From density inequalities to an energy bound: Mo³⁶⁺

Mo³⁶⁺ (carbon-like molybdenum) has 6 electrons and a fixed nucleus, with H = Σᵢ(−½∇ᵢ² − 42/rᵢ) + W (continuum, nonrelativistic, atomic units), where W sums 1/rᵢⱼ over 15 pairs. A state with density ρ has kinetic energy T ≥ K∫ρ^(5/3) with K = 2.235 (Lieb–Thirring, with Frank, Hundertmark, Jex and Nam's constant), and ⟨W⟩ ≥ D(ρ) − C∫ρ^(4/3) with C = 1.68 (Lieb–Oxford), where D is the Hartree energy. Use them to bound Mo³⁶⁺'s lowest energy E.

Bounds are rounded outwards (lower ones down, upper ones up). Gaps and percentages come from the printed numbers.

The Hartree–Fock determinant 1s² 2s² 2p² ³P gives E ≤ −2512.0. It has T = 2512.1 against K∫ρ^(5/3) = 1712.9, and a repulsion 45.1 below its Hartree energy against the allowance C∫ρ^(4/3) = 90.1 (ρ spherically averaged). So Lieb–Thirring gives away 799.2, or 32% of T, and Lieb–Oxford 45.0.

Without W, Lieb–Thirring gives E ≥ −1.471 × 42² × 6^(1/3) ≥ −4716, where the exact shells give −42²(2/2 + 4/8) ≥ −2646.0. To keep W, use D(ρ) ≥ ∫Vρ − D(σ), which drops D(ρ − σ) ≥ 0. Here σ is a sum of Gaussians of charges q and radii a, with the potential V = Σq erf(r/a)/r. Then E ≥ 6μ − D(σ) + ∫min[Kρ^(5/3) − Cρ^(4/3) − (42/r − V + μ)ρ], minimized over ρ at each point. With (q, a) = (0.05, 0.0018), (0.33, 0.0085), (1.3, 0.026), (4.32, 0.069) and μ = −220, E ≥ −4576. That is still 1930 below the bare shells.

Instead, apply Lieb–Thirring only to a share ε of T, just to tame the concave term, and keep the rest exact. As f(ρ) = εKρ^(5/3) − Cρ^(4/3) ≥ −C²ρ/(4εK), that costs about εT + 6C²/(4εK) = 2512.1ε + 1.89/ε, which suggests ε ≈ 0.027. The full bound is best at ε = 0.027, which leaves 6 electrons in h = −0.4865∇² − 42/r + V − C²/(0.108K), a shift of about 11.7. Then (q, a) = (0.38, 0.014), (1.43, 0.03), (4.21, 0.12) gives D(σ) ≤ 178.62 (the unrounded sum of self-energies near 4.11, 27.2, 58.9 and cross terms near 18.5, 14.9, 54.9) and, per electron, the lower bounds 1s² −828.47, 2s² −195.05, 2p² −190.12, so E ≥ −2427.28 − 178.62 ≥ −2605.9.

A better line under f is a tangent to its convex envelope g, taken at the local value of σ: f(ρ) ≥ g(σ) + g′(σ)(ρ − σ). For ε = 0.035, g = f above ρ = (C/(2εK))³ = 1238, where the determinant has about 1.6 electrons. Now h = −0.4825∇² − 42/r + V + g′(σ), with (q, a) = (0.26, 0.012), (1.41, 0.028), (4.22, 0.11). The tables give its terms at a few radii (adding V's parts as rounded), and then its filled levels beside the unscreened ones.

r | σ | V | g′(σ)
0.02 | 9160 | 13 + 48 + 43 = 104 | 10.2
0.05 | 939 | 5.2 + 27.9 + 40.5 = 73.6 | −9.02
0.1 | 249 | 2.6 + 14.1 + 33.8 = 50.5 | −9.02
0.2 | 20.9 | 1.3 + 7.0 + 20.9 = 29.2 | −9.02

subshell | electrons | −42²/(1.93n²) | determinant's orbital energy | level ≥
1s | 2 | −914 | −821 | −819.60
2s | 2 | −228 | −186 | −192.86
2p | 2 | −228 | −183 | −188.77

With D(σ) ≤ 179.08 (the unrounded sum of self-energies near 2.25, 28.3, 64.6 and cross terms near 13.6, 11.2, 59.2) and ∫[σg′(σ) − g(σ)] ≤ 16.22, E ≥ −2402.46 − 179.08 − 16.22 ≥ −2597.8. Other shares, with σ refitted, give:

ε | constant shift: E ≥ | tangent: E ≥ | gain
0.009 | −2700.2 | −2700.2 | none
0.02 | −2612.4 | −2610.9 | 1.5
0.07 | −2680.0 | −2617.7 | 62.3
0.1 | −2760.4 | −2643.0 | 117.4

Evaluating each step in the determinant splits the gap (uncertified):

step | constant, ε = 0.027 | tangent, ε = 0.035
Lieb–Oxford | 45.00 | 45.00
Lieb–Thirring on εT | 21.58 | 27.97
replacing f by a line | 26.27 | 11.80
D(ρ − σ) | 0.04 | 0.10
the rest (orbital relaxation, mesh and rounding) | 1.01 | 0.93

The pointwise, constant and tangent bounds miss the determinant by 82%, 3.7% and 3.4% of its energy. In the last, Lieb–Oxford causes 52% of the gap. The bound −2597.8 closes 36% of the bare shells' gap. Onsager's smearing, which needs no share of T, gives the best bound, E ≥ −2545.0. The pointwise, constant and tangent bounds took 0.4, 1 and 3 seconds, but the constant one started from the σ of Onsager's bound, which took 2.